Barta bounds for the 2pπ level of MgH¹²⁺ at R = 0.5

An electron in ℝ³ has H = −½Δ − 12/r_A − 1/r_B in atomic units, with A and B fixed 0.5 apart. With ξ = (r_A+r_B)/0.5 and η = (r_B−r_A)/0.5, 2pπ is ρe^(iφ)f(ξ)g(η), in cylindrical ρ and φ, where f has no node and g has no node. We enclose its energy E without any integral.

Bounds are rounded outwards (lower ones down, upper ones up). Gaps come from the printed bounds.

The atomic ψ = ρe^(iφ)exp(−6r_A) has Hψ/ψ = −18 − 1/r_B, which has no floor. With both cusps, ρe^(iφ)exp(−6r_A − (1/2)r_B) has Hψ/ψ = −145/8 − 3cos θ, where AB subtends θ at the electron, so −169/8 ≤ E ≤ −121/8.

For E = −8p², 2r_Ar_B(H−E) acts on fg as the sum of
X = −(ξ²−1)∂² − 4ξ∂ + p²(ξ²−1) − 6.5ξ and Y = −(1−η²)∂² + 4η∂ + p²(1−η²) − 5.5η.
X's lowest eigenvalue α and Y's lowest β grow with p and cancel at 2pπ, so α + β ≥ 0 at some p proves E ≥ −8p². By Barta's inequality they lie within the ranges of Xf/f and Yg/g for positive trial functions.

From below, take p = 1.58, t = (ξ−1)/(ξ+1) in [0,1), and f = (ξ+1)^(0.06) e^(−1.58ξ)h(t). Then Xf/f has the term (3.16×2.06 − 6.5)ξ ≥ 0.0096, and the rest is −0.3096 − 0.0636t − [t(1−t)²h″ + (2 − 8.2t − 0.12t²)h′]/h. Put h = exp(∫v dt) with v = 0.01. That makes the rest
−0.3296 + 0.0183t + 0.0014t² − 0.0001t³,
which runs from −0.3296 at t = 0 to −0.3100 at 1. Adding the ξ term's 0.0096, α ≥ −0.320.
Put g = exp(∫v dη) with v = 1.39 + 0.11η. Then Yg/g = 2.4964 − 5.5η − 2.4964η² − (1−η²)(2.0421 + 0.3058η + 0.0121η²) + 4η(1.39 + 0.11η)
= 0.4543 − 0.2458η − 0.0264η² + 0.3058η³ + 0.0121η⁴,
whose turning and end values are 0.3800 at η = −1, 0.5331 at −0.50, 0.3631 at 0.54 and 0.5000 at 1. So β ≥ 0.363, α + β ≥ 0.043, and E ≥ −8(1.58)² ≥ −19.98. Here and below, coefficients are shown rounded, but each step and value uses the exact ones.

From above, take p = 1.565, and f = (ξ+1)^(0.07) e^(−1.565ξ)h(t). Then Xf/f has the term (3.13×2.07 − 6.5)ξ ≤ −0.0209, and the rest is −0.3591 − 0.0749t − [t(1−t)²h″ + (2 − 8.12t − 0.14t²)h′]/h. Put h = exp(∫v dt) with v = 0.01. That makes the rest
−0.3791 + 0.0062t + 0.0016t² − 0.0001t³,
which runs from −0.3791 at t = 0 to −0.3714 at 1. Adding the ξ term's −0.0209, α ≤ −0.392.
Put g = exp(∫v dη) with v = 1.43 + 0.04η. Then Yg/g = 2.4492 − 5.5η − 2.4492η² − (1−η²)(2.0849 + 0.1144η + 0.0016η²) + 4η(1.43 + 0.04η)
= 0.3643 + 0.1056η − 0.2059η² + 0.1144η³ + 0.0016η⁴,
whose turning and end values are −0.0600 at η = −1, 0.3810 at 0.37, 0.3762 at 0.81 and 0.3800 at 1. So β ≤ 0.382, α + β ≤ −0.01, and E ≤ −8(1.565)² ≤ −19.59.

At p = 1.58, α's floor −0.320 becomes −0.364 without the coefficient 0.01. At p = 1.58, β's floor 0.363 becomes −5.06 without the coefficient 1.39 and −0.06 without the coefficient 0.11. Without (ξ+1)^(0.06), Xf/f would fall like −0.18ξ and give no bound.

Tuning p and the polynomials in the two exponents, of the listed degrees in t and η, gives these bounds on E. It starts from a fit to the finite-difference results below. The slack is how far the floors lie under α and β at the true p.
degrees | lower | upper | gap/(−E) | slack under α, β | time
0, 0 | −55.0 | −7.2 | 243% | 0.06, 6 | 6 ms
0, 1 | −21.2 | −19.5 | 8.6% | 0.06, 0.4 | 50 ms
1, 2 | −19.81 | −19.68 | 0.66% | 2×10⁻⁵, 0.04 | 0.1 s
1, 3 | −19.727 | −19.705 | 0.11% | 2×10⁻⁵, 0.006 | 0.1 s
2, 4 | −19.7117 | −19.7092 | 0.013% | <10⁻⁶, 0.0006 | 0.1 s
3, 6 | −19.710072 | −19.710051 | 0.00011% | <10⁻⁶, 4×10⁻⁶ | 0.1 s

Finite differences, uncertified, give E ≈ −19.7101 and α = −β ≈ −0.3810. At degree 2, the best Yg/g touches its floor at −1.00 (weight 0.09) and 0.58 (weight 0.91), the weights being the Lagrange multipliers of the search for the highest floor. As a distribution these have ⟨η⟩ = 0.44 and ⟨η²⟩ = 0.40, against the true 0.47 and 0.34.